A particle in a polyiamond of 40 triangles

·· ·· ▲A ▼B ▲C ▼D ·· ·· ·· ··
▼E ▲F ▼G ▲H ▼I ▲J ▼K ▲L ▼M ··
▲N ▼O ▲P ▼Q ▲R ▼S ▲T ▼U ▲V ▼W
▼X ▲Y ▼Z ▲a ▼b ▲c ▼d ▲e ▼f ··
·· ·· ▲g ▼h ▲i ▼j ▲k ▼l ▲m ▼n

These equilateral triangles of side 1 are joined along their common edges. Bound the lowest eigenvalue λ₁ of the continuum −∇² with hard walls. Then enclose the next levels.

Bounds are rounded outwards (lower ones down, upper ones up), and the tabulated levels μ are rounded down. Gaps and ratios come from the printed bounds.

The area is 10√3, so Faber–Krahn gives λ₁ ≥ 1.048. Along the three lattice directions, chord lengths ℓ are at most (5, 5, 4) in G, H, I, J, Q, R, S, T, b, c and d; (5, 4, 4) in F, O, P, Z, a and j; (4, 4, 4) in h and i. Each chord costs at least π²/ℓ², |∇ψ|² is 2/3 of the three squared derivatives' sum, and no triangle, listed or not, has a smaller Σ1/ℓ² than the first, so λ₁ ≥ (2π²/3)(1/25 + 1/25 + 1/16) ≥ 0.9376.

Crouzeix–Raviart functions are linear on each triangle and match only at edge midpoints. Their lowest level μ obeys μu = 16u − 4s, where s sums u over the other edges of an edge's two triangles. By Collatz–Wielandt, the largest s/u for any positive u on the 49 inner edges bounds μ from below:

edge | u | s | s/u ≤
AB | 15 | 33 + 22 = 55 | 3.667
AG | 33 | 15 + 44 + 62 = 121 | 3.667
BC | 22 | 15 + 19 + 48 = 82 | 3.728
CD | 19 | 22 + 48 = 70 | 3.685
CI | 48 | 22 + 19 + 70 + 66 = 177 | 3.688
EF | 24 | 44 + 44 = 88 | 3.667
FG | 44 | 33 + 24 + 44 + 62 = 163 | 3.705
FO | 44 | 24 + 44 + 32 + 61 = 161 | 3.660
GH | 62 | 33 + 44 + 70 + 84 = 231 | 3.726
HI | 70 | 48 + 62 + 84 + 66 = 260 | 3.715
HQ | 84 | 62 + 70 + 83 + 97 = 312 | 3.715
IJ | 66 | 48 + 70 + 48 + 80 = 246 | 3.728
JK | 48 | 66 + 80 + 30 = 176 | 3.667
JS | 80 | 66 + 48 + 97 + 87 = 298 | 3.725
KL | 30 | 48 + 20 + 43 = 111 | 3.700
LM | 20 | 30 + 43 = 73 | 3.650
LU | 43 | 30 + 20 + 68 + 42 = 160 | 3.721
NO | 32 | 44 + 13 + 61 = 118 | 3.688
NX | 13 | 32 + 15 = 47 | 3.616
OP | 61 | 44 + 32 + 83 + 67 = 226 | 3.705
PQ | 83 | 84 + 61 + 67 + 97 = 309 | 3.723
PZ | 67 | 61 + 83 + 40 + 65 = 249 | 3.717
QR | 97 | 84 + 83 + 97 + 97 = 361 | 3.722
RS | 97 | 80 + 97 + 97 + 87 = 361 | 3.722
Rb | 97 | 97 + 97 + 81 + 85 = 360 | 3.712
ST | 87 | 80 + 97 + 68 + 79 = 324 | 3.725
TU | 68 | 43 + 87 + 79 + 42 = 251 | 3.692
Td | 79 | 87 + 68 + 77 + 61 = 293 | 3.709
UV | 42 | 43 + 68 + 18 + 25 = 154 | 3.667
VW | 18 | 42 + 25 = 67 | 3.723
Vf | 25 | 42 + 18 + 33 = 93 | 3.720
XY | 15 | 13 + 40 = 53 | 3.534
YZ | 40 | 67 + 15 + 65 = 147 | 3.675
Za | 65 | 67 + 40 + 81 + 53 = 241 | 3.708
ab | 81 | 97 + 65 + 53 + 85 = 300 | 3.704
ah | 53 | 65 + 81 + 22 + 29 = 197 | 3.717
bc | 85 | 97 + 81 + 77 + 61 = 316 | 3.718
cd | 77 | 79 + 85 + 61 + 61 = 286 | 3.715
cj | 61 | 85 + 77 + 33 + 32 = 227 | 3.722
de | 61 | 79 + 77 + 33 + 37 = 226 | 3.705
ef | 33 | 25 + 61 + 37 = 123 | 3.728
el | 37 | 61 + 33 + 24 + 18 = 136 | 3.676
gh | 22 | 53 + 29 = 82 | 3.728
hi | 29 | 53 + 22 + 33 = 108 | 3.725
ij | 33 | 61 + 29 + 32 = 122 | 3.697
jk | 32 | 61 + 33 + 24 = 118 | 3.688
kl | 24 | 37 + 32 + 18 = 87 | 3.625
lm | 18 | 37 + 24 + 5 = 66 | 3.667
mn | 5 | 18 | 3.600

So μ ≥ 16 − 4×41/11 = 12/11, from BC, IJ, ef and gh. Liu's bound 1/λ₁ ≤ 1/μ + (0.1893h)² allows for what such functions miss on triangles of side h. With h = 1 it gives λ₁ ≥ 1.049. From above, take a continuous piecewise linear ψ with these values on the lattice with h = 1/2, where dots lie on the wall:

             ·   ·   ·   ·   ·
           ·   3   3   2   ·
 ·   ·   ·   5   7   6   ·   ·   ·   ·   ·
   ·   2   7  11  12  11   8   5   2   ·
     ·   7  12  16  17  15  12   7   ·   ·   ·
   ·   5  11  16  19  19  17  12   7   2   ·
 ·   3   7  12  17  19  19  15  10   4   ·
   ·   3   6  10  15  17  15  11   6   ·
     ·   ·   ·   8  11  12  10   6   ·   ·   ·
           ·   2   5   6   6   4   2   0   ·
         ·   ·   ·   ·   ·   ·   ·   ·   ·

With Σψ² = 6611 and Σψψ′ = 18142 over neighbouring pairs, λ₁ ≤ 32(19833 − 18142)/(19833 + 18142) ≤ 1.425. On finer meshes, the same two methods give:

h | edges | μ | lower | upper | gap/upper | time
1/2 | 218 | 1.254 | 1.240 | 1.414 | 12% | 10 ms
1/4 | 916 | 1.2939 | 1.290 | 1.356 | 4.9% | 20 ms
1/8 | 3752 | 1.310 | 1.309 | 1.335 | 1.9% | 60 ms
1/16 | 15184 | 1.3169 | 1.316 | 1.328 | 0.90% | 1.2 s (also bounding λ₂ to λ₉)

The finest mesh also proves λ₂ ≥ ρ = 2.81. For a normalized trial state u of energy Λ < ρ and a field σ with div σ = −Λu, let η² = ∫|σ − ∇u|². Lehmann–Goerisch gives 1/λ₁ ≤ 1/Λ + ρη²/(Λ²(ρ − Λ)).

degree | triangles | η² | lower | upper Λ | gap/upper | time
2 | 160 | 0.0196 | 1.299 | 1.336 | 2.8% | 10 ms
4 | 160 | 0.0051 | 1.3154 | 1.32506 | 0.73% | 20 ms
2 | 288, graded | 0.0026 | 1.3193 | 1.3242 | 0.37% | 20 ms
4 | 416, graded | 2.4×10⁻⁵ | 1.321876 | 1.321922 | 0.0035% | 60 ms

With λ₆ ≥ 7.27 and five trial states of degree 4, the matrix form of the same bound gives:

level | Liu, h = 1/16 | lower | upper | upper over λ₁'s
2 | 2.810 | 2.81763 | 2.81774 | 2.13
3 | 3.730 | 3.74883 | 3.74918 | 2.84
4 | 5.250 | 5.26738 | 5.26778 | 3.98
5 | 5.303 | 5.31939 | 5.31981 | 4.02